Lower bounds from smaller clusters, for p K⁺ K⁻ π⁻

Four point charges move in continuous three-dimensional space, with H = Σ pᵢ²/2mᵢ + Σᵢ<ⱼ qᵢqⱼ/rᵢⱼ and ħ = 1. Particles 1 to 4 are p, K⁺, K⁻, π⁻, with charges +1, +1, −1, −1 and masses 8.88, 4.672, 4.672, 1.321 in muon masses, so that energies are in muonic hartree. Only Coulomb forces act, and nothing decays. E is the bottom of the spectrum, at zero total momentum. Labels such as 13 name groups of particles. Bound E by splitting H.

Bounds are rounded outwards (lower ones down, upper ones up), with each ν in the sums over pairs rounded down. Gaps, and percentages of them, come from the printed numbers.

If H is split into pieces, E is at least the sum of their ground energies. An attraction −g/r with kinetic energy νk²/2, where the momentum k is conjugate to the separation, has the ground energy −g²/(2ν). An isolated pair has ν = 1/mᵢ + 1/mⱼ:
attracting pairs | g | ν | energy alone
13 | 1 | 1/8.88 + 1/4.672 | −1.531
14 | 1 | 1/8.88 + 1/1.321 | −0.5750
23 | 1 | 1/4.672 + 1/4.672 | −1.168
24 | 1 | 1/4.672 + 1/1.321 | −0.5149

Drop the repulsions (12, 34) and divide each particle's kinetic energy equally among its attractions. Rounded down, the pairs get ν₁₃ = 0.1633; ν₁₄ = 0.4348; ν₂₃ = 0.2140; ν₂₄ = 0.4855, so E ≥ −½[1/0.1633 + 1/0.4348 + 1/0.2140 + 1/0.4855] ≥ −7.5782. Better, particle 1 gives all to 13; 2 gives all to 23; 3 gives 0.74 to 13 and 0.26 to 23; 4 gives 0.5 to 14 and 0.5 to 24. Then ν₁₃ = 0.2710; ν₁₄ = ν₂₄ = 0.3785; ν₂₃ = 0.2696, and E ≥ −½[1/0.2710 + 2 × 1/0.3785 + 1/0.2696] ≥ −6.3417.

At zero total momentum p₁ can be eliminated, and any combination Σcₙpₙ with cⱼ − cᵢ = 1 (and c₁ = 0) is conjugate to the separation of i and j. A semidefinite program picks
k₁₃ = 0.571p₂ + p₃ + 0.355p₄, ν₁₃ = 0.288
k₁₄ = 0.204p₂ + 0.108p₃ + p₄, ν₁₄ = 0.521
k₂₃ = −0.706p₂ + 0.294p₃ − 0.215p₄, ν₂₃ = 0.347
k₂₄ = −0.263p₂ − 0.061p₃ + 0.737p₄, ν₂₄ = 0.542
To three decimals, Σνk² is 0.326p₂² + 0.326p₃² + 0.868p₄² + 0.225p₂·p₃ + 0.225p₂·p₄ + 0.224p₃·p₄, and twice the kinetic energy is 0.327p₂² + 0.327p₃² + 0.87p₄² + 0.225p₂·p₃ + 0.225p₂·p₄ + 0.225p₃·p₄. Unrounded, the latter minus the former is positive semidefinite. So E ≥ −½[1/0.288 + 1/0.521 + 1/0.347 + 1/0.542] ≥ −5.0593.

A triple can also keep part of a repulsion. Each takes a positive part of the kinetic form, which fixes its three ν (rounded here, with their shares of the isolated values; the rest of each is spent in triples that lack that pair). Its energy is at least inf (hφ)/φ for its Hamiltonian h and any φ > 0 (Barta). Here log φ is a polynomial of 255 terms in compactified distances, and Bernstein expansions verify the infimum. With optimized shares:
134: potential −0.4/r₁₃ − 0.66/r₁₄ + 0.6/r₃₄, with ν₁₃ = 0.1320 (40%), ν₁₄ = 0.3451 (40%), ν₃₄ = 0.1337 (14%). Its pair 14 alone would have −0.6311, and the triple is above −0.63617.
234: potential −0.29/r₂₃ − 0.55/r₂₄ + 0.4/r₃₄, with ν₂₃ = 0.1488 (35%), ν₂₄ = 0.4104 (42%), ν₃₄ = 0.1061 (11%). Its pair 24 alone would have −0.3685, and the triple is above −0.37095.
123: potential −0.6/r₁₃ − 0.71/r₂₃ + 0.76/r₁₂, with ν₁₃ = 0.1933 (59%), ν₂₃ = 0.2707 (63%), ν₁₂ = 0.0441 (14%). Its pair 13 alone would have −0.9312, and the triple is above −0.94073.
124: potential −0.34/r₁₄ − 0.45/r₂₄ + 0.24/r₁₂, with ν₁₄ = 0.4101 (47%), ν₂₄ = 0.4640 (48%), ν₁₂ = 0.0038 (1.2%). Its pair 24 alone would have −0.2182, and the triple is above −0.29918.
So E ≥ −0.63617 − 0.37095 − 0.94073 − 0.29918 ≥ −2.2471.

Alternatively, keep all six forces. At each distance R of its nuclei, a hydrogen molecule's electrons lie above the clamped curve W(R), which includes 1/R and is bounded below separately. Let −ε(s) be the resulting lower bound on the nuclear motion sk²/2 + W, so that ε(0) = 1.1746. Let 3 and 4 play the molecule's electrons, with an inverse mass of at least a = 0.214, and keep only the relative motion of 1 and 2, whose inverse masses, rounded down, add up to ν = 0.3266. Scaling gives s = ν/a ≥ 1.5, and E ≥ −ε/a = −1.0118/0.214 ≥ −4.7281. Better, give a share θ of the whole potential to this molecule, with a = 0.214, and the rest to a second, of opposite charges, in which 1 and 2 play the electrons, with inverse mass b = 0.1126. What is left lets the nuclei vibrate with s = (0.3266 − 2b)/a ≥ 0.47 and (0.971 − 2a)/b ≥ 4.8. So E ≥ −1.0220θ²/a − 1.0118(1 − θ)²/b, whose maximum, near θ = 0.653, is at least −3.1184. The value ε = 1.0118 isn't set by the well, but is all that is proved about W beyond R = 170.

From above, 200 correlated Gaussians give E ≤ −2.0467, in ball arithmetic. Relative to that energy:
pieces | E ≥ | gap | seconds
pairs, equal shares | −7.5782 | 270% | –
pairs, tuned shares | −6.3417 | 210% | –
pairs, mixed momenta | −5.0593 | 147% | 0.06
triples | −2.2471 | 9.8% | 110
one hydrogen molecule | −4.7281 | 131% | –
two hydrogen molecules | −3.1184 | 52% | –
Thus −2.2471 ≤ E ≤ −2.0467, from the row for triples. Triples close 93% of the gap that pairs leave.

The rest is uncertified. The triples' own trial energies add up to −2.2283, so up to about 9.4% of their gap comes from bounding them, and the rest from the splitting. With the repulsions dropped, the best triples would give about −4.91. In the Gaussian state the repulsion is 0.386 (12) and 0.344 (34), or 24% of the pairs' gap of 3.0126. Each triple's mean in that state exceeds its bound. The last column is the loss, relative to |E|, of the best splitting without that triple and its copies.
triple | mean | excess, over all copies | loss without it
134 | −0.57509 | 0.06108 | 18%
234 | −0.31919 | 0.05176 | 12%
123 | −0.91336 | 0.02737 | 46%
124 | −0.23914 | 0.06004 | 9.4%

The relaxations' optimal ⟨1/r⟩, beside the Gaussian state's:
pairs | coupling | pairs' optimum | triples' optimum | Gaussians
12 | +1 | dropped | 0.70 | 0.386
13 | −1 | 3.47 | 2.4 | 2.99
14 | −1 | 1.92 | 0.91 | 0.364
23 | −1 | 2.88 | 1.4 | 0.453
24 | −1 | 1.85 | 1.0 | 1.02
34 | +1 | dropped | 0.51 | 0.344